Confining the equilibrium size of ¹A₁ in two electrons on five charges 2/3 (square pyramid)

Two electrons move in the continuum around fixed point charges: X(1) is the apex of a square pyramid with every edge R, and X(2), X(3), X(4) and X(5) go round its base. In atomic units Ĥ = h₁ + h₂ + 1/r₁₂ + C/R, with h = −∇²/2 − (2/3)/r_X(1) − (2/3)/r_X(2) − (2/3)/r_X(3) − (2/3)/r_X(4) − (2/3)/r_X(5). Here C/R is the centres' exact repulsion, so C is 8·(4/9)/1 + 2·(4/9)/1.414 ≈ 4.184. The point group is C4v, with X(1) at (0, 0, 0.57)R and X(2) at (0.71, 0, −0.14)R and the others placed by symmetry. E(R) is the lowest level in ¹A₁ (totally symmetric). Where is its minimum, with the shape held fixed?

Bounds are rounded outwards (lower ones down, upper ones up), C is rounded down in the bound for small R, and each chord's constant term comes from its rounded slope. Gaps and percentages come from the printed numbers, and the gaps are rounded up.

At each size, h is replaced by certified lower bounds on its levels, and 1/r₁₂ by the smaller (Q r₁₂ Q)⁻¹ on a set Q of orbital pairs. That is Bazley's lower bound on E, and it also gives a ρ below the next level. A normalized ψ of K correlated Gaussians gives the upper bound λ, with residual r = (Ĥ − λ)ψ. For a shift c that makes Ĥ + c positive, (Ĥ − E)(Ĥ − ρ)/(Ĥ + c) ≥ 0. This weighted form of Temple's inequality puts E within the gap μ(ρ + c)/(ρ − λ) of λ, for a certified μ ≥ ⟨r|(Ĥ + c)⁻¹|r⟩, rounded up far enough to cover the rounding of λ. An uncertified scan with a small basis locates the well and guides the choice of sizes. At R = 2.27, where ρ = −0.235 and c = 2.067:

K | λ | weighted gap
8 | −0.7268 | 0.00456·1.832/0.4918 ≤ 0.0170
16 | −0.72834 | 0.00108·1.832/0.49334 ≤ 0.00402
32 | −0.728682 | 0.000157·1.832/0.493682 ≤ 0.000583
64 | −0.7287310 | 2.11×10⁻⁵·1.832/0.4937310 ≤ 0.0000783
128 | −0.72873772 | 2.37×10⁻⁶·1.832/0.49373772 ≤ 0.00000880

The well's lowest upper bound is U = −0.72873772, at R = 2.27. Other sizes, each with its own c, can do with fewer Gaussians where they lie well above that:

R | Bazley | ρ | K | λ | weighted gap | best lower bound L | seconds
1.2 | −0.4796 | 0.508 | 8 | −0.4467 | 0.00518·3.522/0.9547 ≤ 0.0192 | −0.4659 | 6.3
1.95 | −0.7402 | −0.133 | 32 | −0.717717 | 0.000145·2.422/0.584717 ≤ 0.000601 | −0.718318 | 10
2.21 | −0.7460 | −0.220 | 128 | −0.72844390 | 2.36×10⁻⁶·1.877/0.50844390 ≤ 0.00000872 | −0.72845262 | 82
2.255 | −0.7454 | −0.232 | 128 | −0.72872353 | 2.47×10⁻⁶·1.843/0.49672353 ≤ 0.00000917 | −0.72873270 | 84
2.27 | −0.7453 | −0.235 | 128 | −0.72873772 | 2.37×10⁻⁶·1.832/0.49373772 ≤ 0.00000880 | −0.72874652 | 85
2.282 | −0.7451 | −0.239 | 128 | −0.72872207 | 2.52×10⁻⁶·1.818/0.48972207 ≤ 0.00000936 | −0.72873143 | 77
2.33 | −0.7441 | −0.250 | 128 | −0.7284338 | 3.32×10⁻⁶·1.785/0.4784338 ≤ 0.0000124 | −0.7284462 | 69
2.6 | −0.7341 | −0.302 | 32 | −0.721485 | 0.000174·1.639/0.419485 ≤ 0.000680 | −0.722165 | 14
4.3 | −0.6263 | −0.426 | 8 | −0.6195 | 0.00625·1.271/0.1935 ≤ 0.0411 | −0.6263 | 8.8
9 | −0.4708 | −0.449 | 8 | −0.4635 | 0.00827·1.557/0.0145 ≤ 0.8881 | −0.4708 | 8.8
19 | −0.4480 | −0.444 | 8 | −0.44735 | 0.000313·1.806/0.00335 ≤ 0.16874 | −0.4480 | 13

Scaling lengths by R turns R²Ĥ into a kinetic energy plus R times a fixed potential, so R²E is concave and lies above its chords. Between sizes a and b, R²(E − U) is therefore at least its own chord less |U|(R − a)(b − R). Give each size with L > U the reach w = R√((L − U)/|U|), rounded down. By Cauchy–Schwarz, E stays above U between two sizes whose reaches add up to more than the step between them:

R | L − U | w | w + next w, against the step
1.2 | 0.26283772 | 0.72 | 0.953 > 0.75
1.95 | 0.01041972 | 0.233 | 0.2767 > 0.26
2.21 | 0.00028510 | 0.0437 | 0.04961 > 0.045
2.255 | 0.00000502 | 0.00591 | —
2.27 | −0.00000880 | no reach | —
2.282 | 0.00000629 | 0.0067 | 0.0533 > 0.048
2.33 | 0.00029152 | 0.0466 | 0.2926 > 0.27
2.6 | 0.00657272 | 0.246 | 1.856 > 1.7
4.3 | 0.10243772 | 1.61 | 6.96 > 4.7
9 | 0.25793772 | 5.35 | 17.05 > 10
19 | 0.28073772 | 11.7 | —

For small R, uniting the centres and dropping the electrons' repulsion (1s², charge 10/3) gives E ≥ −100/9 + 4.184/R, which is at least −0.66 up to R = 0.4. Its reach there is 0.122, and 0.842 > 0.8 joins it to R = 1.2. For large R, the lowest level of h is above −0.3631 at R = 19 and never falls on stretching (Lieb and Simon), so from there on E ≥ −0.7262 > U. Over all R, then, E is lowest between R = 2.255 and 2.282 (±0.60%). The chords there, rounded down to R²E ≥ 3.74097908 − 3.30226301R and 3.76014399 − 3.31070570R, keep E above −0.7287492 and −0.7287469, so that minimum is in [−0.7287492, −0.72873772]. The minimum is between 0.28429327 and 0.2843048 below separated centres with one 1s electron on a charge 2/3 and one 1s electron on another charge 2/3 (−2/9 − 2/9 = −4/9), a depth known to ±0.0020%. Other ways of breaking up, or of changing shape, may lie lower. Bazley's bounds alone first exceed U at R = 1.2 and 4.3, going outwards.